Free energy of the spin-½ XYZ model on the Lieb lattice at T = 10

The infinite Lieb lattice has sites A, B and C in each cell (x,y). The bonds are A–B, A–B(−1,0), A–C, A–C(0,−1) and their translates, where a bare letter means cell 0. Each site has Pauli matrices X, Y, Z, and H is the sum of −XᵢXⱼ − 2 YᵢYⱼ − 3 ZᵢZⱼ over bonds. Bound f = −T ln tr e^(−H/T) per site.

Bounds are rounded outwards (lower ones down, upper ones up). Gaps and their scale Δ come from the printed numbers, and Δ is rounded up.

Cover the lattice with copies of a tile of N sites. The product of their Gibbs states gives Nf ≤ −T ln tr e^(−H_tile/T) + ⟨cut bonds⟩ (Gibbs–Bogoliubov). For a lower bound, put bonds related by H's symmetries in one class, and divide each coupling in the tile by the share of its class that the tiles keep. H is then the mean of that tiling's symmetric images, and as f is concave in H, Nf is at least the scaled tile's free energy.

The tile 1 = A, 2 = B, 3 = C has these levels.
even number of ↓: on ↑↑↑, ↑↓↓, ↓↑↓, ↓↓↑, [−6, 0, 1, 1; 0, 6, −3, −3; 1, −3, 0, 0; 1, −3, 0, 0] gives −6.404, −1.822, 0, 8.226
odd number of ↓: on ↑↑↓, ↑↓↑, ↓↑↑, ↓↓↓, [0, 0, −3, 1; 0, 0, −3, 1; −3, −3, 6, 0; 1, 1, 0, −6] gives −6.404, −1.822, 0, 8.226
With them unrounded, the trace is 2e^(0.640382) + 2e^(0.18224) + 2 + 2e^(−0.82262) ≈ 9.0728, and the cut bonds average zero, so f ≤ −7.3509. Scaling 1–2, 1–3 by 2 makes the trace 2e^(1.280765) + 2e^(0.36447) + 2 + 2e^(−1.6452) ≈ 12.4642, so f ≥ −8.4096.

These are the bounds from the most compact tiles found, with times that leave out that search.
N | bonds kept | f ≥ | f ≤ | time
3 | 2 of 4 | −8.4096 | −7.3509 | 0.01 s
6 | 5 of 8 | −8.1572 | −7.4515 | 0.02 s
9 | 8 of 12 | −8.0927 | −7.4851 | 0.1 s

Now order the sites by y, then x, then letter. Give each a shield, a few earlier sites, and let h be its bonds to earlier sites. By strong subadditivity, f is at least the mean over sites of ⟨h⟩ − T[S(site and shield) − S(shield)]. Each term alone is at least −T ln λmax(R), where R is e^(−h/T) traced over the site.
A has the earlier neighbours B(−1,0), C(0,−1), and R has eigenvalues 2.000, 2.176, 2.385, 2.511. Its shield then grows by C(1,−1), C(−1,0), C(2,−1).
B has the earlier neighbour A, and R = 2.131. Its shield then grows by C(1,−1), C(2,−1), C(3,−1), C(−1,0).
C has the earlier neighbour A, and R = 2.131. Its shield then grows by C(−1,0), C(−2,0), B, C(1,−1).
So −(10/3) ln(2.511 × 2.131 × 2.131) gives f ≥ −8.12. The Markov entropy decomposition instead minimizes that mean over density matrices that agree wherever their images under H's symmetries overlap, with shields grown to k sites. Its gap to the best tiling's f ≤ −7.4851 is given relative to Δ = 0.839, the most that the best lower bound lets f lie below −T ln 2.
k | unknown averages | f ≥ | gap/Δ | time
1 | 6 | −7.9274 | 53% | 0.2 s
2 | 12 | −7.7982 | 37% | 0.1 s
3 | 84 | −7.7741 | 34% | 0.2 s
4 | 306 | −7.7704 | 34% | 0.7 s
5 | 972 | −7.7702 | 34% | 7 s

These are some uncertified averages in the density matrices that attain those bounds, with a dash where none of them holds the sites.
average | k = 1 | k = 2 | k = 5
⟨XX⟩ on A, B | 0.031 | 0.037 | 0.041
⟨YY⟩ on A, B | 0.176 | 0.156 | 0.165
⟨ZZ⟩ on A, B | 0.340 | 0.300 | 0.270
⟨ZZ⟩ on B(−1,0), C(0,−1) | 0.746 | 0.220 | 0.079
⟨ZZ⟩ on A, C(1,−1) | – | 0.562 | 0.024
⟨ZZ⟩ on C, C(−1,0) | – | 0.176 | 0.012

For comparison, the high-temperature series −T ln 2 − (28/3)T⁻¹ + 8T⁻² + (490/9)T⁻³ is no bound. It is set beside the bounds on f here.
T | k = 3 ≥ | tiles ≤ | series
40 | −27.955 | −27.877 | −27.953
20 | −14.309 | −14.158 | −14.303
10 | −7.775 | −7.485 | −7.730
5 | −4.971 | −4.427 | −4.577
5/2 | −4.183 | −3.219 | −0.702